Free energy of a spin-1 Heisenberg cluster on the octahedron

Quantum spins a, b, c, d, e, f of size 1 have H = ΣJ S·S′ = a·b + a·c + a·d + a·e + b·c + b·d + b·f + c·e + c·f + d·e + d·f + e·f. With ħ and Boltzmann's constant 1, bound F = −T ln Z at T = 3.

Bounds are rounded outwards (lower ones down, upper ones up), and the gaps between them come from the printed numbers.

There are 3⁶ = 729 states. With X = S(S + 1) = 2, the means mₙ of Hⁿ over them are m₁ = 0, m₂ = ΣJ²XX′/3 = (12×2²)/3 = 16 and, with eight triangles, abc, abd, ace, ade, bcf, bdf, cef and def, m₃ = (2/3)ΣΠ(JX) − ΣJ³XX′/6 = (2/3)(8×8) − 48/6 = 104/3. Exact integer traces give the next ones as 2528/3, 15080/3, 2051072/27, 18527096/27.

Adding angular momenta, (a·b + a·d + b·d) ≥ −3, (a·c + a·e + c·e) ≥ −3, (b·c + b·f + c·f) ≥ −3 and (d·e + d·f + e·f) ≥ −3, so H ≥ −12. Parallel spins give the ceiling 12.

Z/729 is the mean over the spectrum of φ(x) = exp(−(1/3)x), whose derivatives alternate in sign. A Gauss, Radau or Lobatto rule replaces the spectrum by a few weighted nodes with the same first K moments. It fixes none, one or both of those two ends as nodes, and the others are the roots of an orthogonal polynomial. By Hermite's remainder it overestimates Z if it has a node at −12, and otherwise underestimates it.
K = 2: Radau gives (1/10) φ(−12) + (9/10) φ(4/3) ≈ 5.460 + 0.577, so F ≥ −25.169.
   Radau gives (9/10) φ(−4/3) + (1/10) φ(12) ≈ 1.4037 + 0.0018, so F ≤ −20.796.
K = 3: Lobatto gives (51/1126) φ(−12) + 0.8893 φ(−13/48) + (77/1178) φ(12) ≈ 2.473 + 0.973 + 0.001, so F ≥ −23.488.
   Gauss, from the roots of 6x² − 13x − 96, gives 0.6307 φ((13 − √2473)/12) + 0.3693 φ((13 + √2473)/12) ≈ 1.7495 + 0.0647, so F ≤ −21.561.
K = 4: Radau, from the roots of 693x² − 3228x − 8786, gives 0.01774 φ(−12) + 0.73495 φ(−1.9257) + 0.2473 φ(6.584) ≈ 0.969 + 1.396 + 0.028, so F ≥ −22.393.
   Radau, from the roots of 459x² + 732x − 5042, gives 0.42843 φ(−4.2063) + 0.5386 φ(2.612) + 0.03296 φ(12) ≈ 1.7410 + 0.2255 + 0.0006, so F ≤ −21.804.
K = 5: Lobatto, from the roots of 5227x² − 1300x − 60027, gives 0.007228 φ(−12) + 0.53596 φ(−3.2667) + 0.4295 φ(3.515) + 0.02730 φ(12) ≈ 0.395 + 1.592 + 0.133 + 0.001, so F ≥ −22.031.
   Gauss, from the roots of x³ − 5.1729x² − 41.459x + 48.100, gives 0.29840 φ(−5.0125) + 0.6077 φ(1.050) + 0.09385 φ(9.135) ≈ 1.5865 + 0.4282 + 0.0045, so F ≤ −21.883.
K = 6: Radau, from the roots of x³ − 7.7806x² − 29.312x + 81.161, gives 0.003586 φ(−12) + 0.40385 φ(−4.1191) + 0.5259 φ(1.988) + 0.06671 φ(9.912) ≈ 0.1958 + 1.5941 + 0.2711 + 0.0025, so F ≥ −21.949.
   Radau, from the roots of x³ + 1.0643x² − 31.512x − 20.415, gives 0.1830 φ(−5.853) + 0.5770 φ(−0.6423) + 0.2189 φ(5.431) + 0.02110 φ(12) ≈ 1.2875 + 0.7148 + 0.0358 + 0.0004, so F ≤ −21.911.

Twenty traces took 0.3 s. Gaps are relative to −T ln 729 − F, which is 2.14 at the last row's midpoint, and K = 11 is skipped.
K | F ≥ | F ≤ | gap
6 | −21.949 | −21.911 | 1.8%
7 | −21.9223 | −21.9162 | 0.29%
8 | −21.9193 | −21.9179 | 0.065%
9 | −21.91830 | −21.91813 | 0.0079%
10 | −21.918224 | −21.918194 | 0.0014%
12 | −21.91819967 | −21.91819927 | 1.9×10⁻⁵%
For the lower bound at K = 6, the bond-by-bond floor −24 gives −22.108, and the floor −9.01 from a certified diagonalization gives −21.933.

The susceptibility has χT = tr M²e^(−H/T)/Z, with M = ΣSᶻ. The same rules bound that trace, on the spectrum weighted by M², and it is divided by the opposite bound on Z. The mean of M² over all states is ΣX/3 = 4, that of M²H is (2/9)ΣJXX′ = 32/3, and higher powers of H give 304/3, 6752/9, 71120/9, 6418784/81. With K = 12:
T | F ≥ | F ≤ | χT ≥ | χT ≤
12 | −79.729 | −79.728 | 3.230 | 3.231
6 | −40.739 | −40.738 | 2.658 | 2.659
3 | −21.919 | −21.918 | 1.903 | 1.904
3/2 | −13.449 | −13.448 | 1.170 | 1.172
3/4 | −10.28 | −10.16 | 0.54 | 0.83